Second-order bounds on the spatial extent of hydrogen peroxide

Hydrogen peroxide, HOOH, is a chain H–O–O–H with dihedral angle τ (0° is cis), with its middle bond along z. It has O–H = 0.97 Å, O–O = 1.44 Å, ∠HOO = 100° and τ = 121°. Ĥ is the Coulomb Hamiltonian of 14 electrons (4 more are frozen) in 10 orbitals: 2a² 2b² 3b² 3a² 4a² 5a² 4b² of Hartree–Fock (RHF) in cc-pVDZ, and the 3 virtual combinations closest to the STO-3G space. Its rounded integrals define a finite-basis problem, not the continuum one. Energies are in Eh, with totals counted from E(RHF) = −150.784 Eh. The Fock levels are 2a −1.472 (87% on O), 2b −1.204 (82% on O), 3b −0.706 (85% on O), 3a −0.699 (80% on O), 4a −0.603 (99% on O), 5a −0.513 (96% on O), 4b −0.469 (98% on O), 5b 0.361 (98% on O), 6a 0.529 (62% on H) and 6b 0.552 (63% on H). Percentages are uncertified weights of orbitals on sets of like atoms and, below, of vectors in excitations i → a of the RHF determinant (only the largest are listed).

ψ is the lowest of 2500 ¹A states (in C₂), and A is the spatial extent, Σr² over the 14 active electrons, about the centre of nuclear charge (in a₀²). Operators are projected on these states. Enclose ⟨A⟩ in ψ with a width quadratic in the error of the trial states φ: configuration interaction truncated by excitation rank. A sharp floor under the second level may be used. Bounds are rounded outwards. Widths are taken from the printed bounds; other table entries, intermediate steps and diagnostics use unrounded values.

As exceptions, shares of the width and ratios quoted in the text come from the printed numbers. The bound s on the sine of φ's angle to ψ is rounded up.

The one-electron matrix of A has the rounded eigenvalues 1.61, 1.83, 3.27, 3.4, 3.86, 3.99, 5.19, 5.37, 8.84, 8.87. Filling the unrounded ones from either end with 7 pairs gives A₋ = 46.2 ≤ A ≤ A₊ = 79.1. The second ¹A level (89% 4b → 5b), rounded down, is β = 0.190. A verified Cholesky factorization of Ĥ − β plus a rank-one term proves that only ψ lies below it (this step needs the whole matrix, and is not timed below). Let E and a be the means in φ, r = (Ĥ − E)φ, σ = ‖r‖ and f = (A − a)φ. By Temple and Eckart, the sine of φ's angle to ψ is at most s = σ/√(σ² + (β − E)²).

For x ⊥ φ, subtracting [Ĥ, |x⟩⟨φ| − |φ⟩⟨x|] from A leaves ⟨A⟩ unchanged since ψ is an eigenstate (the hypervirial theorem). In φ, the mean becomes a′ = a − 2⟨r, x⟩ and the spread ρ = ‖f − Kx‖, where K is Ĥ − E projected off φ. Splitting ψ along and across φ then puts ⟨A⟩ between a′ ∓ 2sρ + s²(A∓ − a′ ∓ 2σ‖x‖), and solving Kx ≈ f removes the term linear in s.

CISDTQ has E = −0.0995 and σ = 0.01353, so s = 0.01353/√(0.01353² + 0.2895²) ≈ 0.0467. It has a = 57.6186, ‖f‖ = 4.858 and ⟨r, f⟩ = −0.000355. On f, K has mean 1.0611 and root mean square 1.0902, so the best multiple is x = (1.0611/1.0902²) f = 0.893 f, with ρ = 4.858×√(1 − (1.0611/1.0902)²) ≈ 1.1. With x minimizing ρ among m vectors f, Kf, …:
m | ms | ρ | ‖x‖ | a′ | 2sρ | lower | upper
0 | – | 4.86 | 0 | 57.6186 | 0.453 | 57.14 | 58.12
1 | 14 | 1.12 | 4.34 | 57.6193 | 0.104 | 57.49 | 57.78
2 | 27 | 0.442 | 4.79 | 57.6203 | 0.0412 | 57.55 | 57.71
4 | 46 | 0.153 | 4.92 | 57.6195 | 0.0143 | 57.57 | 57.69
8 | 83 | 0.0236 | 4.96 | 57.6196 | 0.00220 | 57.592 | 57.669
16 | 140 | 0.000893 | 4.96 | 57.6196 | 8.33×10⁻⁵ | 57.594 | 57.667
32 | 230 | 2.97×10⁻⁷ | 4.96 | 57.6196 | 2.77×10⁻⁸ | 57.594 | 57.667

At m = 8 the bounds are 57.6196 − 0.00220 − 0.00218×(11.42 + 0.13) and 57.6196 + 0.00220 + 0.00218×(21.48 + 0.13). The two terms in ρ are then 5.7% of the width, against 92% at m = 0. The last x is 28% 3a → 6a, 24% 3b → 6b and 15% 2b → 5b, and its largest contributions to a′ − a are 4.8×10⁻⁵ (3b 3a² 4a 5a → 5b² 6a² 6b), 4.5×10⁻⁵ (3b² 3a 4a 5a → 5b² 6a 6b²) and 3.7×10⁻⁵ (3b 3a² 4a² → 5b² 6a² 6b).

Diagonalization gives 57.620, from which these errors are counted. Each row uses the first m within 15% of its best width (before clipping to A's range), and the last column divides its width by 0.214, the distance from RHF's 57.406 to the uncertified true 57.620 (A₋ or A₊ marks a bound no better than that):
φ | dimension | σ | s | error of a | of the last a′ | width at m = 0 | m used | lower | upper | relative width
RHF | 1 | 0.426 | 0.914 | −0.21 | −0.039 | 33 | 1 | A₋ | A₊ | 150
CISD | 132 | 0.109 | 0.357 | −0.037 | −0.0035 | 12 | 4 | 55.8 | 60.7 | 23
CISDT | 596 | 0.102 | 0.335 | −0.017 | −0.0047 | 11 | 4 | 56.0 | 60.3 | 20
CISDTQ | 1514 | 0.0135 | 0.0467 | −0.0010 | −4.2×10⁻⁵ | 0.98 | 8 | 57.592 | 57.669 | 0.36
CISDTQ5 | 2246 | 0.0114 | 0.0394 | −0.00025 | −4.8×10⁻⁵ | 0.83 | 8 | 57.599 | 57.656 | 0.27

From CISD to CISDTQ5, s falls 9.1-fold, the plain width 14-fold and the corrected one 86-fold. The RHF value, 57.4063, is first excluded by CISDTQ, and CISDTQ5 proves that correlation in this space raises ⟨A⟩ by 0.192 to 0.250 a₀². Of the uncertified shift, 0.214, changes of occupation (chiefly 3a −0.029, 4a −0.032, 5b +0.068, 6a +0.026 and 6b +0.026) supply 0.073. The other 0.141 is off-diagonal, A_pq times the density matrix, with its largest terms from 3b–6b (2×1.85×0.0171 ≈ 0.063), 3a–6a (2×1.96×0.0120 ≈ 0.047) and 2b–5b (2×1.67×(−0.0132) ≈ −0.044).

Changing O–O from 1.44 Å, with new orbitals, CISDTQ5 gives:
O–O | RHF | range | s | m | ρ | a′ | lower | upper
1.30 Å | 52.56 | [41.6, 73.3] | 0.023 | 8 | 0.026 | 52.801 | 52.794 | 52.813
1.70 Å | 67.55 | [55.9, 91.1] | 0.11 | 8 | 0.061 | 67.69 | 67.55 | 67.94
1.90 Å | 76.43 | [64.4, 101.5] | 0.19 | 8 | 0.090 | 76.5 | 76.0 | 77.5
2.30 Å | 97.24 | [84.2, 125.3] | 0.50 | 4 | 0.59 | 97 | 93 | 105

So ⟨A⟩ rises at each step from 1.30 Å to 2.30 Å.